Ground-state bootstrap of an anharmonic well in a magnetic field

A spinless particle of unit mass and charge moves in ℝ², with ħ = 1, in a uniform field B = 3 across the plane. H = ½(p − A)² + V, with A = ½B(−y, x) and
  V = 0.5x² + 0.25x⁴ + 0.5y² + 0.5y⁴ + 0.25x + 2x²y².
Bound the ground energy E₀ on both sides.

Bounds, including those on V and trial energies, are rounded outwards (lower ones down, upper ones up). Widths, growth factors and percentages come from the printed numbers, and keep two significant digits.

Expanded,
  H = 0.5p_x² + 0.5p_y² − 1.5xp_y + 1.5yp_x + 0.25x⁴ + 2x²y² + 0.5y⁴ + 1.625x² + 1.625y² + 0.25x.
Means are averaged over the symmetry y → −y with complex conjugation. The equations of motion are
  i[H, x] = p_x + 1.5y
  i[H, y] = p_y − 1.5x
  i[H, p_x] = 1.5p_y − x³ − 4xy² − 3.25x − 0.25
  i[H, p_y] = −1.5p_x − 4x²y − 2y³ − 3.25y
and stationarity gives
  O = y: ⟨p_y⟩ − 1.5⟨x⟩ = 0
  O = p_x: 1.5⟨p_y⟩ − ⟨x³⟩ − 4⟨xy²⟩ − 3.25⟨x⟩ − 0.25 = 0
  O = xy: ⟨xp_y⟩ + ⟨yp_x⟩ − 1.5⟨x²⟩ + 1.5⟨y²⟩ = 0
  O = xp_x: ⟨p_x²⟩ + 1.5⟨xp_y⟩ + 1.5⟨yp_x⟩ − ⟨x⁴⟩ − 4⟨x²y²⟩ − 3.25⟨x²⟩ − 0.25⟨x⟩ = 0
  O = yp_y: ⟨p_y²⟩ − 1.5⟨xp_y⟩ − 1.5⟨yp_x⟩ − 4⟨x²y²⟩ − 2⟨y⁴⟩ − 3.25⟨y²⟩ = 0
No operator lowers the ground energy, so ⟨O†[H, O]⟩ ≥ 0:
  O = x − iy: −⟨xp_y⟩ + ⟨yp_x⟩ + 1.5⟨x²⟩ + 1.5⟨y²⟩ + 1 ≥ 0
  O = p_x + ip_y: −1.5⟨p_x²⟩ − 1.5⟨p_y²⟩ + ⟨x³p_y⟩ − 4⟨x²yp_x⟩ + 4⟨xy²p_y⟩ − 2⟨y³p_x⟩ + 3.25⟨xp_y⟩ − 3.25⟨yp_x⟩ + 0.25⟨p_y⟩ + 3.5⟨x²⟩ + 5⟨y²⟩ + 3.25 ≥ 0
  O = p_x − ip_y: 1.5⟨p_x²⟩ + 1.5⟨p_y²⟩ − ⟨x³p_y⟩ + 4⟨x²yp_x⟩ − 4⟨xy²p_y⟩ + 2⟨y³p_x⟩ − 3.25⟨xp_y⟩ + 3.25⟨yp_x⟩ − 0.25⟨p_y⟩ + 3.5⟨x²⟩ + 5⟨y²⟩ + 3.25 ≥ 0
  O = p_x − ix: −⟨p_x²⟩ + 1.5⟨xp_y⟩ − 1.5⟨yp_x⟩ − ⟨x⁴⟩ − 4⟨x²y²⟩ − 1.75⟨x²⟩ + 2⟨y²⟩ − 0.25⟨x⟩ + 2.125 ≥ 0
  O = p_y − iy: −⟨p_y²⟩ + 1.5⟨xp_y⟩ − 1.5⟨yp_x⟩ − 4⟨x²y²⟩ − 2⟨y⁴⟩ + 2⟨x²⟩ − 0.25⟨y²⟩ + 2.125 ≥ 0
Products of x and p are Weyl-ordered.

The lowest Landau level and V ≥ −0.031, which a sum of squares proves, give E₀ ≥ 1.469. With mixed moments, H equals 1.88 + v†Gv, where the positive pivots of G's Gaussian elimination show that it is a sum of squares:
  v = (p_y, ip_x, y², ixy, x², iy, x, 1), G = [0.5, −0.375, 0, 0.056, 0, −1.01, −0.75, 0; −0.375, 0.5, −0.033, 0, −0.024, 0.75, 0.978, 0.0521; 0, −0.033, 0.5, −0.006, 0.345, 0.001, −0.002, −0.214; 0.056, 0, −0.006, 1.31, −0.005, 0.002, −0.004, 0.01; 0, −0.024, 0.345, −0.005, 0.25, 0.001, 0, −0.151; −1.01, 0.75, 0.001, 0.002, 0.001, 2.053, 1.5, −0.002; −0.75, 0.978, −0.002, −0.004, 0, 1.5, 1.927, 0.073; 0, 0.0521, −0.214, 0.01, −0.151, −0.002, 0.073, 0.108], pivots ≈ 0.50, 0.22, 0.50, 1.3, 0.012, 0.0020, 0.0038, 0.0089
So E₀ ≥ 1.88.

By themselves, squares O†O with O above weight 2 add nothing, since their leading terms can't cancel. They count in the rows that impose both ⟨O†O⟩ ≥ 0 and ⟨O†[H, O]⟩ ≥ 0. The weights are 1 for x and y and 2 for each momentum. The table has the least and greatest ⟨H⟩ that the constraints allow, for all O up to a weight, from exactly checked semidefinite duals. The width between them is relative to E₀ − min V ≈ 2.07.

constraints | free moments | lower | upper | width | seconds
squares only | 16 | 1.89 | none | — | 0.01
both, weight 2 | 13 | 1.89 | 2.33 | 0.21 | 0.03
both, weight 3 | 27 | 2.03595 | 2.047 | 0.0053 | 0.07
both, weight 4 | 43 | 2.0366166 | 2.036687 | 3.4×10⁻⁵ | 0.3
both, weight 5 | 70 | 2.03661921 | 2.03661931 | 4.8×10⁻⁸ | 2

A trial state with 46 oscillator states a mode gives E₀ ≤ 2.03661923. With constraints left out at weight 3, each bound's distance from the opposite end of the best interval, [2.03661921, 2.03661923], grows by the factor in brackets:

restriction | lower | upper
momenta appear in no product | 2.0277 (×13) | 2.32 (×27)
no O above weight 2 mixes variables | 1.995 (×62) | 2.095 (×5.6)
⟨O†[H, O]⟩ ≥ 0 only to weight 2, stationarity kept | 1.89 (×220) | 2.33 (×28)
⟨O†O⟩ only to weight 2 | 1.90 (×200) | 2.33 (×28)

With ⟨H⟩ at most the trial state's energy, the constraints bound other means, beside uncertified values.

mean of | certified at weight 3 | an optimum with squares only
L = xp_y − yp_x | [0.0185, 0.0213] | 0.013
x² + y² | [0.4571, 0.4592] | 0.51
x | [−0.1043, −0.1000] | −0.091
x² − y² | [0.0348, 0.0365] | 0.027
(x² + y²)² | [0.4045, 0.4096] | 0.28

The trial states (x + iy)ᵐ exp(−(x² + y²)/4v) have energies
  m = 0: 0.25/v + 3.25v + 4.25v² ≤ 2.058 at v = 0.22
  m = 1: 0.5/v − 1.5 + 6.5v + 12.75v² ≤ 2.809 at v = 0.21
At B = 0, weight 3 and a trial state put the ground energy in [1.4756, 1.4774], so the diamagnetic shift is in [0.55921, 0.56102]. Keeping the zero-field state adds B²⟨x² + y²⟩/8 ≈ 0.6436, which is 15% above the shift's upper bound. In other fields, at weight 3:

B | E₀ | ⟨xp_y − yp_x⟩
1.5 | [1.628, 1.647] | [0.005, 0.021]
4.5 | [2.5994, 2.6059] | [0.030, 0.048]
6 | [3.2444, 3.2484] | [0.048, 0.064]